Certified correlations of the spin-½ Heisenberg chain with a field along z

Each site n ∈ ℤ has a spin Sₙ of length ½ (ħ = 1), and

H = Σₙ [Sₙ·Sₙ₊₁ − Sᶻₙ].

Bound the mean of O = Sₙ·Sₙ₊₁, averaged over n, in every ground state, and then other correlations.

Bounds, including those on probabilities, are rounded outwards (lower ones down, upper ones up). Widths and probabilities come from the printed bounds.

The spectrum of O runs from −0.75 to 0.25. A matrix-product state of bond dimension χ = 48 has energy at most U = −0.505 per site. A ground state of H is a trial state for H + tΣₙO, so if that operator's energy is at least L(t), then t⟨O⟩ ≥ L(t) − U.

For t = 2, that operator is the sum of the translates of

K = 1.5 S₁·S₂ + 1.5 S₂·S₃ − 0.16 Sᶻ₁ − 0.68 Sᶻ₂ − 0.16 Sᶻ₃.

The sectors of K begin at 1.25 for total Sᶻ = −3/2, −1.5312 for −½, −1.522 for ½ and 0.25 for 3/2. So ⟨O⟩ ≥ (−1.532 + 0.505)/2 ≥ −0.514.

For t = −0.5, take

K = 0.5 S₁·S₂ − 0.5 Sᶻ₁ − 0.5 Sᶻ₂.

The sectors of K begin at 0.625 for total Sᶻ = −1, −0.375 for 0 and −0.375 for 1. So ⟨O⟩ ≤ (−0.375 + 0.505)/(−0.5) ≤ −0.260.

Averaged over translations, any state's density matrix on S₁…S₇ has equal marginals on its first and last six spins. Minimizing the energy over all such matrices, at round values of t picked with hindsight from the optimization below, gives:

t | L(t) | ⟨O⟩
−0.5 | −0.376 | ≤ −0.258
−0.2 | −0.4423 | ≤ −0.313
−0.1 | −0.4775 | ≤ −0.275
1 | −0.947 | ≥ −0.442
2 | −1.385 | ≥ −0.440
5 | −2.740 | ≥ −0.447

With t optimized for each side, and shown rounded, the interval closes as follows. Each row rests on separate certificates, which are not printed. At infinite t, H drops out, which leaves a bound on O alone, such as an end of its spectrum. Widths are fractions of the operator's spectral range.

cluster | L(0) | best t (lower, upper) | ⟨O⟩ | width | time
S₁S₂ | −0.75001 | ∞, −0.50 | −0.75 to −0.259 | 49% | 0.03 s
S₁S₂S₃ | −0.584 | 28, −0.50 | −0.500 to −0.259 | 24% | 0.04 s
S₁…S₄ | −0.534 | 0.96, −0.309 | −0.495 to −0.265 | 23% | 0.05 s
S₁…S₅ | −0.533 | 1.9, −0.309 | −0.455 to −0.300 | 16% | 0.07 s
S₁…S₆ | −0.521 | 0.90, −0.33 | −0.443 to −0.305 | 14% | 0.1 s
S₁…S₇ | −0.517 | 1.88, −0.219 | −0.440 to −0.314 | 13% | 0.4 s

Without any U, S₁…S₇ allows −0.457 to 0.25; with U = −0.37499 (χ = 1), −0.457 to 0.001; with U = −0.4952 (χ = 2), −0.445 to −0.277; with U = −0.5036 (χ = 4), −0.441 to −0.308.

The same method bounds other means. The last two columns, from the density matrix that gives L(0) and from the trial state, are uncertified.

operator | spectral range | proved on S₁…S₇ | width | at L(0) | trial state
Sₙ·Sₙ₊₁ | 1 | −0.440 to −0.314 | 13% | −0.391 | −0.373
Sᶻₙ | 1 | 0.065 to 0.191 | 13% | 0.125 | 0.132
SᶻₙSᶻₙ₊₁ | 0.5 | −0.147 to −0.047 | 20% | −0.100 | −0.093
SˣₙSˣₙ₊₁ + SʸₙSʸₙ₊₁ | 1 | −0.317 to −0.260 | 5.7% | −0.291 | −0.280
SᶻₙSᶻₙ₊₂ | 0.5 | −0.011 to 0.061 | 14% | 0.018 | 0.021
SˣₙSˣₙ₊₂ + SʸₙSʸₙ₊₂ | 1 | 0.096 to 0.209 | 11% | 0.157 | 0.146
SᶻₙSᶻₙ₊₃ | 0.5 | −0.025 to 0.080 | 21% | 0.028 | 0.026
SˣₙSˣₙ₊₃ + SʸₙSʸₙ₊₃ | 1 | −0.186 to −0.045 | 14% | −0.118 | −0.099
SᶻₙSᶻₙ₊₄ | 0.5 | −0.061 to 0.036 | 19% | −0.016 | 0.0004

These averages over n have consequences. The spins Sₙ and Sₙ₊₁ are entangled for at least some n, as −0.314 < −0.25, the limit for separable states, and form a singlet with mean probability 56.4 to 69.0%. The spins Sₙ and Sₙ₊₁ are entangled for at least some n, as −0.26 < −0.25. The signs of ⟨SᶻₙSᶻₙ₊₂⟩, ⟨SᶻₙSᶻₙ₊₃⟩ and ⟨SᶻₙSᶻₙ₊₄⟩ stay open.